Order of two Bloch levels at k = (0, 0, 1) in a body-centred orthorhombic lattice with space group Iba2

A particle in the infinite continuum has H = −∇² + V, with

V = −0.2 C₁ + 0.3 C₂ − 0.2 C₃
C₁ = sin 2z
C₂ = cos x cos y
C₃ = sin 2x sin y cos z

The coordinates are the phases bᵢ·r of the conventional cell's reciprocal basis, so ∇² = ∂x² + 1.5∂y² + 0.5∂z², with energies in units of ħ²b₁²/2m. Reciprocal vectors G = (h, j, l) have integer entries with h + j + l even, and |G|² = h² + 1.5j² + 0.5l².

At Bloch vector k = (0, 0, 1), sector A is even under (x, y, z) → (x, −y, z + π), and odd under (−x, y, z + π). Sector B is even under (−x, y, z + π) and (x, −y, z + π). Bound their lowest levels, E_A and E_B, and Δ = E_B − E_A.

Bounds and percentage ranges are rounded outwards (lower limits down, upper ones up). Percentages and bounds on Δ come from the printed numbers.

Term by term V ≥ −(0.2×1 + 0.3×1 + 0.2×1) = −0.7, and subdividing the cell proves V ≥ v = −0.501.

Sector A has symmetrized waves of kinetic energy 1, 3, 3, …, of which eleven are needed.

function | kinetic energy t | mean square
f₁ = sin x | 1 | 1/2
f₂ = cos x sin y sin z | 3 | 1/8
f₃ = cos x sin y cos z | 3 | 1/8
f₄ = sin x sin 2z | 3 | 1/4
f₅ = sin 2x cos y | 5.5 | 1/4
f₆ = cos x sin y sin 3z | 7 | 1/8
f₇ = sin 2x cos y sin 2z | 7.5 | 1/8
f₈ = sin x cos 4z | 9 | 1/4
f₉ = cos 3x sin y sin z | 11 | 1/8
f₁₀ = cos 3x sin y cos z | 11 | 1/8
f₁₁ = cos 3x sin y sin 3z | 15 | 1/8

C₁f₁ = f₄
C₂f₁ = (1/2) f₅
C₃f₁ = (1/2) f₃ − (1/2) f₁₀
Vf₁ = −0.1 f₃ − 0.2 f₄ + 0.15 f₅ + 0.1 f₁₀
C₁f₄ = (1/2) f₁ − (1/2) f₈
C₂f₄ = (1/2) f₇
C₃f₄ = (1/4) f₂ + (1/4) f₆ − (1/4) f₉ − (1/4) f₁₁
Vf₄ = −0.1 f₁ − 0.05 f₂ − 0.05 f₆ + 0.15 f₇ + 0.1 f₈ + 0.05 f₉ + 0.05 f₁₁

So f₁ has energy θ = 1, and squared couplings (after normalization) w₃ = 0.1²/4 = 0.0025, w₄ = 0.2²/2 = 0.02, w₅ = 0.15²/2 = 0.01125 and w₁₀ = 0.1²/4 = 0.0025. Orthogonal to f₁ and f₄, H ≥ t + v ≥ 3 − 0.501 = 2.499. So E = 0.9853 is a lower bound if the Schur complement of H − E on f₁ and f₄ is nonnegative. Each other function lowers that by at most the product of its couplings over t + v − E, which leaves 1/2 × [[a, b], [b, c]], with
a = 0.0147 − 0.0025/1.5137 − 0.01125/4.0137 − 0.0025/9.5137 ≥ 0.00998
c = 1.00735 − 0.000625/1.5137 − 0.000625/5.5137 − 0.005625/6.0137 − 0.005/7.5137 − 0.000625/9.5137 − 0.000625/13.5137 ≥ 1.00511
b = −0.1
As a > 0 and ac ≥ b², E_A ≥ 0.9853. From above, f₁ + u f₄ has energy (1 − 0.2 u + 1.5 u²)/(1 + 0.5 u²), and u = 0.1 gives E_A ≤ 0.9901.

Sector B starts at t = 1, 1.5, 3, …, of which nine are needed.

function | t | mean square
g₁ = cos x | 1 | 1/2
g₂ = cos y | 1.5 | 1/2
g₃ = sin x sin y cos z | 3 | 1/8
g₄ = cos x sin 2z | 3 | 1/4
g₅ = cos y sin 2z | 3.5 | 1/4
g₆ = cos 2x cos y | 5.5 | 1/4
g₇ = cos x cos 2y | 7 | 1/4
g₈ = sin 2x sin 2y cos z | 10.5 | 1/8
g₉ = sin 3x sin y cos z | 11 | 1/8

C₁g₁ = g₄
C₂g₁ = (1/2) g₂ + (1/2) g₆
C₃g₁ = (1/2) g₃ + (1/2) g₉
Vg₁ = 0.15 g₂ − 0.1 g₃ − 0.2 g₄ + 0.15 g₆ − 0.1 g₉
C₁g₂ = g₅
C₂g₂ = (1/2) g₁ + (1/2) g₇
C₃g₂ = (1/2) g₈
Vg₂ = 0.15 g₁ − 0.2 g₅ + 0.15 g₇ − 0.1 g₈

Here θ = 1, and w₂ = 0.15² = 0.0225, w₃ = 0.1²/4 = 0.0025, w₄ = 0.2²/2 = 0.02, w₆ = 0.15²/2 = 0.01125 and w₉ = 0.1²/4 = 0.0025. Keeping g₁ and g₂, with E = 0.941 below 3 − 0.501:
a = 0.059 − 0.0225/1.558 − 0.01125/4.058 − 0.0025/9.558 ≥ 0.0415
c = 0.559 − 0.02/2.058 − 0.01125/5.558 − 0.0025/9.058 ≥ 0.5469
b = 0.15
As a > 0 and ac ≥ b², E_B ≥ 0.941. From above, g₁ + u g₂ has energy (1 + 0.3 u + 1.5 u²)/(1 + u²), and u = −0.28 gives E_B ≤ 0.959.

So far −0.0491 ≤ Δ ≤ −0.0263, which already puts B lower. Now let P project on a sector's n functions of least kinetic energy, listed above or not. Ritz's upper bound ignores the rest. Schur's lower bound keeps the couplings to them, but lowers V to −0.501 among them. Aronszajn's lowers W = V + 0.501 ≥ 0 to WP(PWP)⁻¹PW, and also bounds the second level, which Temple's inequality needs.

sector | n | Ritz (upper) | Schur | Aronszajn | Temple | (upper − best lower)/splitting | time
A | 1 | 1.000 | 0.982 | 0.982 | 0.975 | 44% | 5 ms
A | 5 | 0.9888 | 0.9857 | 0.9857 | 0.9814 | 7.5% | 5 ms
A | 11 | 0.98632 | 0.98602 | 0.98602 | 0.98490 | 0.73% | 6 ms
A | 26 | 0.98603923 | 0.98603840 | 0.98603840 | 0.98603303 | 0.0020% | 7 ms
B | 1 | 1.00 | 0.84 | 0.86 | 0.63 | 338% | 5 ms
B | 6 | 0.9483 | 0.9441 | 0.9442 | 0.9205 | 9.9% | 5 ms
B | 14 | 0.94493 | 0.94464 | 0.94464 | 0.94047 | 0.70% | 6 ms
B | 32 | 0.9446624 | 0.9446611 | 0.9446611 | 0.9446336 | 0.0031% | 8 ms
B | 71 | 0.94466123 | 0.94466121 | 0.94466121 | 0.94466098 | 4.8×10⁻⁵% | 17 ms

Hence −0.04137802 ≤ Δ ≤ −0.04137717, and B is lower. Among all the levels at this k (uncertified), E_A is band 4 and E_B is band 3.

First-order perturbation theory gives Δ = 0, missing the splitting. Second order gives 1 − 0.0225/2 − 0.01125/4.5 − 0.0025/10 ≈ 0.986000 for A, which is provably too low, by 0.092% to 0.095% of |Δ|. For B it gives 1 − 0.0225/0.5 − 0.0225/2 − 0.01125/4.5 − 0.0025/10 ≈ 0.941000, which is provably too low, by about 8.8% of |Δ|.

Against E_B ≈ 0.9446612, at n = 14 the Ritz value, 0.9449237, is 0.0002625 too high and the Schur bound, 0.9446491, is 0.0000121 too low. The omitted part of the state has mean kinetic energy 11 and mean potential −0.07 (uncertified), where the bound assumes −0.501. Giving every omitted function the least of their kinetic energies, 9, makes the Schur bound 0.9445795, which multiplies its error by 6.8. Using the floor −0.7 instead makes the Schur bound 0.9446432, which multiplies its error by 1.5.